Lowest energy at 5/2 flux quanta per cell in a rectangular lattice with plane group p2mm

A spinless charge in the infinite plane has H = (−i∇ − A)² + V, with

V = −0.1 C₁ − 0.1 C₂
C₁ = cos x
C₂ = cos x cos y

The coordinates are the phases bᵢ·r of the cell's reciprocal basis, so ∇² = ∂x² + 0.75∂y², with energies in units of ħ²b₁²/2m. Reciprocal vectors G = (h, j) have integer entries, and |G|² = h² + 0.75j². Lengths are in units of 1/b₁. The field B = curl A is uniform, and B times the cell's area is 2π × 5/2. Bound the bottom E₀ of the spectrum.

Bounds are rounded outwards (lower ones down, upper ones up) unless marked ≈, and the factors exp(−X/2) and √(1 − exp(−X)) below are rounded up. Percentages come from the printed numbers.

The cell's area is 4π²/√0.75, so B ≈ 0.34458056, and without V the Landau levels are (2n + 1)B. Term by term, V ≥ v = −(0.1×1 + 0.1×1) = −0.2. Hence E₀ ≥ B + v ≥ 0.1445. By the diamagnetic inequality, E₀ is also at least its value with no field, which plane waves put above −0.0065. To mix the two, let K = (−i∇ − A)² ≥ B and write H = 0.9K + (0.1K + V). The bracket is at least the bottom of −0.1∇² + V, which plane waves put above −0.0625. So E₀ ≥ 0.9B − 0.0625 ≥ 0.2476, better than either.

Let P project on the lowest Landau level. It turns a wave exp(iG·r) into exp(−X/2) times a unitary, with X = |G|²/2B. These are the waves of V and V²:

wave | G² | sum of coefficients' sizes ≤ | X | exp(−X/2) ≤
C₁ | 1 | 1 | 1.451 | 0.485
C₂ | 1.75 | 1 | 2.54 | 0.281
C₃ = cos y | 0.75 | 1 | 1.088 | 0.581
C₄ = cos 2y | 3 | 1 | 4.35 | 0.114
C₅ = cos 2x | 4 | 1 | 5.804 | 0.055
C₆ = cos 2x cos y | 4.75 | 1 | 6.89 | 0.032
C₇ = cos 2x cos 2y | 7 | 1 | 10.2 | 0.007

So ‖PVP‖ ≤ 0.1×0.485 + 0.1×0.281 = 0.0766. Each wave leaks out of the level with amplitude √(1 − exp(−X)), so the squared coupling to higher levels is at most (0.1×0.876 + 0.1×0.96)² ≤ 0.0338. It's also at most ‖PV²P‖, and
V² = 0.0075 + 0.01 C₃ + 0.0025 C₄ + 0.0075 C₅ + 0.01 C₆ + 0.0025 C₇
makes that at most 0.0075 + 0.01×0.581 + 0.0025×0.114 + 0.0075×0.055 + 0.01×0.032 + 0.0025×0.007 ≤ 0.0144. The two blocks of H are at least B − 0.0766 ≥ 0.26798 and 3B + v ≥ 0.83374. The 2×2 matrix with that diagonal and squared coupling 0.0144 gives E₀ ≥ 0.2435, which is no improvement. From above, the level's Gaussian state damps each wave by exp(−X). Centred at (0, 0)π, where C₁ ≈ 1.00 and C₂ ≈ 1.00, it gives E₀ ≤ 0.3133.

The unitaries for (1, 0) and (0, 1) commute up to exp(±2πi × 2/5), so they reduce to 5×5 clock and shift matrices, times phases exp(iθ₁) and exp(iθ₂). Now let P keep N levels. At each θ, Ritz's method gives an upper bound. Any E < (2N + 1)B + v is a lower one if no eigenvalue falls below it on subtracting [PV²P − (PVP)²]/[(2N + 1)B + v − E] (Schur). The best state's energy is stationary in θ, so a grid of half-spacing δ misses it by at most ½Σ|V(G)|(|h| + |j|)²δ² ≈ 0.250δ², an allowance that the lower bounds include.

N | (2N + 1)B + v | E₀ ≥ | E₀ ≤ | width/(B − E₀) | allowance for θ | time
1 | 0.83 | 0.2838 | 0.2958 | 22% | 0.00030 | 0.1 s
2 | 1.52 | 0.2898 | 0.2944 | 8.6% | 3.4×10⁻⁵ | 0.4 s
4 | 2.90 | 0.29090 | 0.29143 | 0.99% | 3.8×10⁻⁶ | 1.0 s
8 | 5.66 | 0.2909862 | 0.2909956 | 0.018% | 3.8×10⁻⁶ | 1.9 s
20 | 13.93 | 0.2909866 | 0.2909904 | 0.0071% | 3.8×10⁻⁶ | 10 s

So 0.2909866 ≤ E₀ ≤ 0.2909904, and the lattice lowers the energy by between 0.0535901 and 0.0535940. The lowest level's upper bound alone finds 91% of the proved 0.0535901. At other fields:

flux quanta | B | E₀ | B − E₀
0 | 0 | [−0.0065, −0.0064] | [0.0064, 0.0065]
2 | 0.27566 | [0.2300, 0.2304] | [0.0452, 0.0457]
5/2 | 0.34458056 | [0.2909866, 0.2909904] | [0.0535901, 0.0535940]
6 | 0.82699 | [0.7280, 0.7284] | [0.0985, 0.0990]